A band-filling lower bound for the Hubbard model on the diamond lattice at n = 1/3

Spin-½ electrons move on an infinite three-dimensional lattice with sites A and B in each cell. Each cell's bonds, with the far end's cell offset in brackets, are A–B, B–A(1,0,0), B–A(0,1,0), B–A(0,0,1). Each site has four bonds.

  H = −Σ_bonds t T_ij + Σ_sites U d_i,

with T_ij = Σ_σ (c†_iσ c_jσ + h.c.), n_i = n_i↑ + n_i↓ and d_i = n_i↑ n_i↓. Here t = 1 and U = 6. There are n = 1/3 electrons per site, or 2/3 per cell, and e is the ground-state energy per site. How well does Pauli's principle for the Hubbard operators bound e?

Bounds are rounded outwards (lower ones down, upper ones up). Gaps come from the printed numbers.

All sites are equivalent, so a ground state averaged over lattice symmetries and spin rotations has ⟨n_iσ⟩ = 1/6. Split c_σ into ξ_σ = c_σ(1 − n_−σ) and η_σ = c_σ n_−σ. Their mean anticommutators are 5/6 and 1/6, with no cross term. On a site Σ_σ η†η = 2d and ξ†η = 0, so for any μ and λ, H − μN is a quadratic form in (ξ, η). Each level ε of the hopping matrix gives it the block [[ε − μ, ε − λ], [ε − λ, ε − μ + 3]]. Since 0 ≤ A†A ≤ {A, A†} for any sum A of these operators, the matching block of occupations lies between 0 and diag(5/6, 1/6). Its least energy f is the sum of the negative eigenvalues of that diagonal matrix times the form's block. They solve E² − τE + D = 0, with τ the product's trace and D its determinant. With both spins,
  e ≥ (1/3)μ + 2 avg f(ε),
where avg is the mean over the levels.

At wave vector k the levels solve ε² − 4 − 2 cos k₁ − 2 cos k₂ − 2 cos k₃ − 2 cos(k₁ − k₃) − 2 cos(k₁ − k₂) − 2 cos(k₂ − k₃) = 0. Let w sum the products of t over the walks of j steps from A to each site. By j:
    1: 1 on B(−1,0,0), B(0,−1,0), B(0,0,−1), B. Σw² = 4.
    2: 4 on A; 1 on A(−1,0,0), A(−1,0,1), A(−1,1,0), A(0,−1,0), A(0,−1,1), A(0,0,−1), A(0,0,1), A(0,1,−1), A(0,1,0), A(1,−1,0), A(1,0,−1), A(1,0,0). Σw² = 28.
    3: 7 on 4 sites; 2 on 12 sites; 1 on 12 sites. Σw² = 256.
    4: 28 on A; 12 on 12 sites; 4 on 6 sites; 2 on 24 sites; 1 on 12 sites. Σw² = 2716.
    5: 64 on 4 sites; 30 on 12 sites; 17 on 12 sites; 6 on 16 sites; 3 on 24 sites; 2 on 12 sites; 1 on 12 sites. Σw² = 31504.
    6: 256 on A; 141 on 12 sites; 72 on 6 sites; 42 on 24 sites; 24 on 12 sites; 9 on 24 sites; 6 on 8 sites; 3 on 48 sites; 1 on 12 sites. Σw² = 387136.
The moment M_j = avg ε^j is (−1)^j w at the start, and M_2j = Σw². So M_2 = 4, M_4 = 28, M_6 = 256 and M_8 = 2716, and odd ones vanish.

A site's |t| add up to 4, so x = ε/4 lies in [−1, 1], and any polynomial p(x) ≤ f there gives a bound. It suffices that p ≤ 0, p ≤ τ and p² − τp + D ≥ 0, which exact root isolation confirms. The mean of x^j is M_j/4^j, shown rounded where it is long.
  μ = −2.7, λ = −4: τ = ε + 3.2, D = (1/18)ε − 61/720, p = −0.641x² + 0.38x − 0.063, and −0.9 + 2(−0.063 − 0.641 × 0.25) gives e ≥ −1.3465.
  μ = −2.1, λ = −2.9: τ = ε + 2.6, D = (7/36)ε + 23/72, p = −1.082x⁴ + 1.035x³ − 0.059x² − 0.09x − 0.009, and −0.7 + 2(−0.009 − 0.059 × 0.25 − 1.082 × 0.10938) gives e ≥ −0.9842.
  μ = −2, λ = −2.9: τ = ε + 2.5, D = (1/6)ε + 53/240, p = 1.536x⁶ − 0.394x⁵ − 2.667x⁴ + 1.406x³ + 0.277x² − 0.135x − 0.024, and −2/3 + 2(−0.024 + 0.277 × 0.25 − 2.667 × 0.10938 + 1.536 × 0.0625) gives e ≥ −0.9676.
For the last, with each entry rounded from its exact value:
ε | τ | D | roots | f | p
−4 | −1.500 | −0.446 | −1.754, 0.254 | −1.754 | −1.755
−3 | −0.500 | −0.279 | −0.835, 0.335 | −0.835 | −0.837
−2 | 0.500 | −0.113 | −0.168, 0.668 | −0.168 | −0.193
−1 | 1.500 | 0.054 | 0.037, 1.463 | 0 | −0.005
0 | 2.500 | 0.221 | 0.092, 2.408 | 0 | −0.024
1 | 3.500 | 0.388 | 0.114, 3.386 | 0 | −0.029
2 | 4.500 | 0.554 | 0.127, 4.373 | 0 | −0.002
3 | 5.500 | 0.721 | 0.134, 5.366 | 0 | −0.040
4 | 6.500 | 0.888 | 0.140, 6.360 | 0 | −0.001

Upper bounds come from trial states. Uncorrelated sites, filled at random so as to minimize just the on-site terms, have energy 0. A Hartree–Fock state (local spins up to 0.10, a net spin of 0.09 per site) gives e ≤ −0.7678. Separate rods holding 3/4 of the bonds, in matrix-product states of bond dimension 50, give e ≤ −0.7018. A gap is the distance from a lower bound to −0.7678, relative to the energy 0.7678 gained over the uncorrelated sites.

Higher degrees use longer walks:
highest degree allowed | μ | λ | lower bound | gap | seconds
2 | −2.7 | −4 | −1.3465 | 75% | 0.3
4 | −2.1 | −2.9 | −0.9842 | 28% | 0.2
6 | −2 | −2.9 | −0.9676 | 26% | 0.2
8 | −2.15 | −2.76 | −0.9388 | 22% | 0.2
12 | −2.02 | −2.65 | −0.9225 | 20% | 0.3
16 | −2.04 | −2.58 | −0.9144 | 19% | 0.5
24 | −2.03 | −2.53 | −0.9097 | 18% | 0.9

Bounding the two parts of H separately gives −0.9402 for the free band (at degree 24) and 0 for the on-site term, a gap of 22%. With λ = μ, so that no multiple of ξ†η = 0 is added to H − μ Σ c†c, degree 24 gives −0.9250 in place of −0.9097.

Anderson's bound instead spreads one cell of H − μN over equivalent terms of an operator h on the sites A000 B000 A001 B001 A010 A100, numbered from 1, and takes its lowest level over all particle numbers. Sites are named by position, so B100 is site B of cell (1,0,0). The best weights, at μ = −3.23, round to
  h = −2.84(T_12 + T_25 + T_26)/3 − 1.06 T_23 − 0.1 T_34 + 4.03(d_1 + d_5 + d_6)/3 + 6.46 d_2 + 1.68 d_3 − 0.17 d_4 + 2.28(n_1 + n_5 + n_6)/3 + 3.14 n_2 + 0.94 n_3 + 0.1 n_4.
With 0, 1, 2, … electrons the lowest levels are about 0.00, −0.305, −0.305, −0.299, −0.25, 0.67, 1.64, 3.04, 5.07, 7.12, 9.51, 14.83, 24.92. The proved minimum gives e ≥ [−0.3051 − 3.23 × 2/3]/2 ≥ −1.2293. A separate certificate, not shown, has less rounded coefficients, and its own minimum over all particle numbers gives −1.2290.
Below, U varies, and new upper bounds are from mean-field states.
U | separate parts | degree 24 | cluster | upper bound
1.5 | −0.9402 | −0.9179 | −1.2969 | −0.8896
3 | −0.9402 | −0.9129 | −1.2688 | −0.8480
6 | −0.9402 | −0.9097 | −1.2290 | −0.7678
12 | −0.9402 | −0.9064 | −1.1843 | −0.7570
24 | −0.9402 | −0.9035 | −1.1455 | −0.7570
The cluster never beats the degree-24 bound here.

Result: −0.9097 ≤ e ≤ −0.7678, a gap of 18%. The lower bound comes from band filling at degree 24, by a separate certificate that is not shown.